Sum-rule bounds on the polarizability of HOSi⁺

HOSi⁺ is linear, in the order H–O–Si along z. It has O–H = 0.97 Å and O–Si = 1.56 Å. Ĥ is the Coulomb Hamiltonian of 8 electrons (14 more are frozen) in 8 orbitals: 6σ² 2π⁴ 7σ² of Hartree–Fock (RHF) in aug-cc-pVDZ, and the 4 virtual combinations spanning their coupled response to an electric field along x. Its rounded integrals define a finite-basis problem, not the continuum one. Energies are in Eh, with totals counted from E(RHF) = −364.133 Eh. The Fock levels are 6σ −1.078 (63% on O), 2π −0.812 (90% on O), 7σ −0.716 (91% on Si), v₁ −0.192, v₂ 0.097, v₃ 0.264 and v₄ 0.309. Percentages are uncertified weights of orbitals on atoms and, below, of vectors in excitations i → a of the RHF determinant (only the largest are listed).

ψ is the lowest of 480 ¹A₁ states (in C₂v). An excited state n, at ω above it, has strength s = |⟨n|X|ψ⟩|², where X sums the electrons' coordinates. Bound α_xx = 2Σs/ω in atomic units, from the sums m_k = Σsωᵏ, which are expectation values in ψ, and a sharp floor under ω. Bounds are rounded outwards. Widths are taken from the printed bounds; other table entries, intermediate steps and diagnostics use unrounded values.

X takes ψ into 444 excited ¹B₁ states, as 44% 7σ → v₁, 25% 2π → v₂ and 13% 2π → v₃. The lowest (98% 7σ → v₁) has ω ≥ Δ = 0.312. Both ψ and Δ come from an untimed diagonalization, and are then verified. The sums are m₀ = 4.87614, m₁ = 2.95625, m₂ = 2.13649 and m₃ = 1.75746. Putting every ω at Δ gives Unsöld's α_xx ≤ 2m₀/Δ = 9.7523/0.312 ≈ 31.3. The mean is a₁ = m₁/m₀ = 0.60627, so by convexity α_xx ≥ 9.7523/0.60627 ≈ 16.0. With the variance b₁² = m₂/m₀ − a₁² ≈ 0.07059, the worst case is a 2×2 matrix with elements a₁, b₁ and a* that has one level at Δ. That needs a* = 0.312 + 0.07059/(0.60627 − 0.312) ≈ 0.5519, so α_xx ≤ 9.7523/(0.60627 − 0.07059/0.5519) ≈ 20.4. From m₃ the true element is a₂ ≈ 0.7364, and 9.7523/(0.60627 − 0.07059/0.7364) ≈ 19.10 is a lower bound again. In general the sums through m_2k fix k Lanczos steps, and α_xx = 2m₀/(a₁ − b₁²/(a₂ − b₂²/…)). As the derivatives of 1/ω alternate in sign, this is too low when cut off after a_k (Gauss), and too high when closed by the a* that puts a pole at Δ (Radau):
k | a_k | b_k | a* | α_xx ≥ | ≤ | width/middle
1 | 0.6063 | 0.2657 | 0.5519 | 16.0 | 20.4 | 24%
2 | 0.7364 | 0.3557 | 0.9975 | 19.10 | 19.89 | 4.1%
3 | 1.485 | 0.8692 | 1.861 | 19.58 | 19.82 | 1.2%
4 | 2.363 | 0.8801 | 1.857 | 19.747 | 19.798 | 0.26%
5 | 2.551 | 1.284 | 2.688 | 19.780 | 19.795 | 0.076%
6 | 3.855 | 1.552 | 2.376 | 19.7892 | 19.7934 | 0.021%

The 6 steps take 2 ms. At k = 2, Gauss puts the rounded strengths 3.018 at 0.398 and 1.858 at 0.945, and Radau 1.907 at 0.312, 2.691 at 0.745 and 0.278 at 1.283. The uncertified spectrum's main lines are 1.80 at 0.312 (98% 7σ → v₁), 0.924 at 0.622 (57% 2π → v₂) and 0.645 at 0.776 (84% 2π → v₃). Radau's pole at Δ gives 61% of its bound, and the real level 58% of α_xx. The upper side has 12% of the unrounded slack. The oscillator strengths sum to 2m₁ = 5.91, against 8 active electrons.

For comparison, coupled Hartree–Fock with all electrons and all of aug-cc-pVDZ gives α_xx = 20.9 (uncertified). At a frequency ν < 0.312, 2/ω becomes 1/(ω − ν) + 1/(ω + ν). At k = 6, the ν² coefficient of α_xx lies in [134.48, 134.97], and α_xx(ν) in:
ν | k = 1 | k = 2 | k = 6
0.094 | [16.4, 21.9] | [20.0, 21.3] | [21.0834, 21.0934]
0.19 | [17.8, 29.0] | [23.7, 27.7] | [27.165, 27.239]
0.28 | [20.4, 79.3] | [34.3, 71.7] | [66.4, 69.1]

Changing O–Si from 1.56 Å, with new orbitals:
O–Si | Δ | m₀ | a₁ | b₁ | α_xx at k = 1 | at k = 6
1.40 Å | 0.312 | 4.831 | 0.6192 | 0.288 | [15.6, 20.3] | [19.7638, 19.7678]
1.80 Å | 0.308 | 4.942 | 0.5816 | 0.232 | [16.9, 20.9] | [20.0207, 20.0271]
2.10 Å | 0.286 | 5.010 | 0.5427 | 0.194 | [18.4, 22.1] | [20.782, 20.794]
2.50 Å | 0.209 | 5.011 | 0.4866 | 0.183 | [20.5, 26.1] | [22.972, 22.996]

So α_xx rises at each step from 1.40 Å to 2.50 Å.